Weighted clusters for a Kitaev–Heisenberg-type model on a three-coordinated tetragonal net, K = (1, 1, 1), J = 0.2

Spins 1/2 with Pauli matrices σ = (X, Y, Z) sit on an infinite three-coordinated tetragonal net. Its 3D cell has 16 sites (A1 to A16), and A8(−1,0,0) is A8 shifted by (−1,0,0) cells. Each cell's 24 bonds form three symmetry classes:
class 1, K₁ = 1: x-bonds A1–A8(−1,0,0), A2–A7(0,1,0), A3–A6, A4–A16, A5–A10, A9–A11, A12–A14, A13–A15 (making dimers)
class 2, K₂ = 1: y-bonds A1–A4, A2–A3, A5–A12, A9–A15(0,−1,0); z-bonds A6–A7, A8–A16, A10–A14(−1,0,0), A11–A13 (making dimers)
class 3, K₃ = 1: y-bonds A6–A10(1,−1,0), A7–A8, A11–A16(−1,1,0), A13–A14(−1,0,1); z-bonds A1–A2, A3–A5, A4–A9, A12–A15(0,−1,−1) (making dimers)
H = Σ K σᵞᵢσᵞⱼ + J Σ σᵢ·σⱼ counts each bond once, with J = 0.2. Here γ is the bond's own axis. Bound the ground-state energy per site, e.

Bounds are rounded outwards (lower ones down, upper ones up). Unless stated otherwise, gaps and percentages come from the printed numbers.

Let k₁, k₂, k₃ be the means of ⟨σᵞσᵞ⟩ over each class and c₁, c₂, c₃ those of ⟨σ·σ⟩ over each class. Then e = 0.5 k₁ + 0.5 k₂ + 0.5 k₃ + 0.1 c₁ + 0.1 c₂ + 0.1 c₃. A symmetry that permutes the bonds' axes permutes X, Y and Z with them, by a rotation that includes time reversal if the permutation is odd. One bond is diagonal in Bell states, with levels −1.6, −0.8, 1.2, 1.2. Term by term, e ≥ −(3/2) × 1.6 = −2.4000.

Any state bounds e from above. These repeat a unit along the given cell vectors, perhaps with commuting or disjoint gates on top, so that interval arithmetic can evaluate them on the infinite lattice.
optimized unit | repeated by | e ≤
16 unentangled spins | (1,0,0) (0,1,0) (0,0,1) | −0.8 + 10⁻⁶
16 spins with 24 commuting gates exp(−iθSᶻSᶻ), one a bond, in local axes | (1,0,0) (0,1,0) (0,0,1) | −1.1212
one 16-site cluster | (1,0,0) (0,1,0) (0,0,1) | −1.0803
one 16-site cluster joined by four 4-site gates | (1,0,0) (0,1,0) (0,0,1) | −1.1542

For Anderson's cluster bound, spread one cell's total couplings, 8 for k₁, 8 for k₂, 8 for k₃, 1.6 for c₁, 1.6 for c₂ and 1.6 for c₃, over the matching terms in a cluster, to make an operator W. Averaged over its symmetry copies, ⟨W⟩ = 16e in the ground state, so e ≥ λ/16 for its lowest eigenvalue λ. The weights can be tuned, and other terms added with weights that cancel over equivalent places, since neither changes that average. These are five of 35 clusters tried with tuned weights, each the best trade-off of bound and simplicity in its size range, except III, picked as a weaker contrast:
I, a class-2 bond with its four neighbours: A1, A4, A2, A9, A16, A8(−1,0,0)
II, A1 with its three neighbours and four further sites: A1, A4, A2, A8(−1,0,0), A9, A3, A16, A16(−1,0,0)
III, an octagon: A1, A2, A3, A6, A7, A8, A16, A4
IV, A1 with its three neighbours and seven further sites: A1, A4, A2, A8(−1,0,0), A9, A3, A16, A16(−1,0,0), A7(−1,0,0), A7(0,1,0), A15(0,−1,0)
V, A1 with its three neighbours and eight further sites: A1, A4, A2, A8(−1,0,0), A9, A3, A16, A16(−1,0,0), A7(−1,0,0), A7(0,1,0), A8, A15(0,−1,0)

The table has certified lower bounds on e, with the number of free weights in brackets. The gap is from a row's best bound to the best trial state's energy, relative to that energy's magnitude, 1.1542.
cluster | sites | bonds by class | equal weights | tuned weights | added pair terms | added four-site terms | gap | seconds
I | 6 | 2+1+2 | −1.3547 | none free | −1.3533 (1) | none free | 17% | 0.3
II | 8 | 2+3+2 | −1.4407 | −1.3265 (8) | −1.3054 (38) | not run | 13% | 0.9
III | 8 | 2+4+2 | −1.6745 | none free | none free | none free | 45% | 0.1
IV | 11 | 3+4+3 | −1.3723 | −1.2688 (14) | −1.2398 (87) | not run | 7.4% | 15
V | 12 | 3+5+3 | −1.3732 | −1.2685 (16) | not run | not run | 9.9% | 6
On IV, tuned weights close 47% of the gap from −1.3723 and added pair terms 13%. The 6 sites of I beat the 8 of III by 0.3212.

Number the sites of II from 1 to 8. Each row's terms share its weight evenly.
for | terms | equal weight | mean in a ground state of that W | tuned weight
k₁ | 1–4 | 4 | −0.581 | 4.85
k₁ | 2–7 | 4 | −0.656 | 3.15
k₂ | 1–2 | 8/3 | −0.267 | 7
k₂ | 3–6 | 8/3 | −0.711 | 0.87
k₂ | 4–8 | 8/3 | −0.761 | 0.13
k₃ | 1–3 | 4 | −0.620 | 4.94
k₃ | 2–5 | 4 | −0.688 | 3.06
c₁ | 1–4 | 0.8 | −1.694 | 1.01
c₁ | 2–7 | 0.8 | −2.057 | 0.59
c₂ | 1–2 | 8/15 | −0.604 | 1.28
c₂ | 3–6 | 8/15 | −2.080 | 0.07
c₂ | 4–8 | 8/15 | −2.045 | 0.25
c₃ | 1–3 | 0.8 | −1.573 | 1.02
c₃ | 2–5 | 0.8 | −1.817 | 0.58
Equal weights let k₂ be −0.761 on 4–8 but −0.267 on the equivalent 1–2. Tuning gives these two terms the weights 0.13 and 7.0, and both means become −0.511 in a mixture of the tuned W's lowest states. With these rounded weights, interval Cholesky factorization proves W ≥ −21.2232, so e ≥ −1.3265.

That optimum still tells apart operators that the lattice makes equivalent. Added terms equalize the sets (a), (b) and (c) in turn, each the best of up to four tried, using five of the 30 further free weights.
set | added terms | mean just before its turn | weight
(a) | Y₂Y₈ | −0.113 | 0.34
(a) | Z₂Z₈ | −0.311 | −0.34
(b) | Y₁Y₅ | 0.303 | 0.5
(b) | Y₁Y₆ | 0.211 | −1.28
(b) | Y₂Y₃ | 0.309 | 0.78
(c) | X₁X₅ | 0.205 | 0.16
(c) | X₁X₆ | 0.095 | −0.29
(c) | X₂X₃ | 0.211 | 0.13
The 14 earlier weights are now 5.16, 2.84, 6.91, 0.42, 0.67, 5.14, 2.86, 1.02, 0.58, 1.36, 0.12, 0.12, 0.99, 0.61. With this rounding, W ≥ −21.1121, so e ≥ −1.3196, a gain of 0.0069. With unrounded weights, the three steps bring 30%, 56% and 14% of the gain. The table's −1.3054 comes from a separate certificate, with all 38 free weights tuned to seven decimals.

The best lower bound is the table's entry for IV with added pair terms, whose certificate isn't printed. So −1.2398 ≤ e ≤ −1.1542, which is 0.3542 to 0.4398 below the unentangled state's −0.8. Diagonalizing 16 sites with periods (1,0,0) (0,1,0) (0,0,1) gives an uncertified −1.2458, which the lower bound rules out for the infinite lattice.
uncertified mean | optimum of cluster IV | best trial state | difference × coefficient in e
k₁ | −0.5344 | −0.4178 | 0.0583
k₂ | −0.5297 | −0.5201 | 0.0048
k₃ | −0.5269 | −0.5338 | −0.0035
c₁ | −1.4910 | −1.5382 | −0.0047
c₂ | −1.4759 | −1.2651 | 0.0211
c₃ | −1.4757 | −1.3805 | 0.0095
The last column adds up to 0.0855, which differs from cluster IV's gap of 0.0856 owing to rounding.

Retuning cluster IV, without added terms, at other values of J gives these bounds, beside some of its uncertified means:
J | e ≥ | c₁ | c₂ | c₃
−0.4 | −1.0856 | 0.50 | 0.49 | 0.50
−0.2 | −0.9438 | 0.46 | 0.43 | 0.45
0 | −0.8204 | −0.71 | −0.67 | −0.58
0.4 | −1.7258 | −1.55 | −1.51 | −1.53
0.6 | −2.1860 | −1.55 | −1.52 | −1.54
1 | −3.1102 | −1.56 | −1.53 | −1.54
Used as a trial state at another J, the original ground state has energy e + (0.5 c₁ + 0.5 c₂ + 0.5 c₃)(J − 0.2), which can't be below that row's bound. Since e ≤ −1.1542, J = 1 gives 0.5 c₁ + 0.5 c₂ + 0.5 c₃ ≥ (−3.1102 + 1.1542)/0.8 ≥ −2.445 and J = 0 gives 0.5 c₁ + 0.5 c₂ + 0.5 c₃ ≤ (−0.8204 + 1.1542)/(−0.2) ≤ −1.669.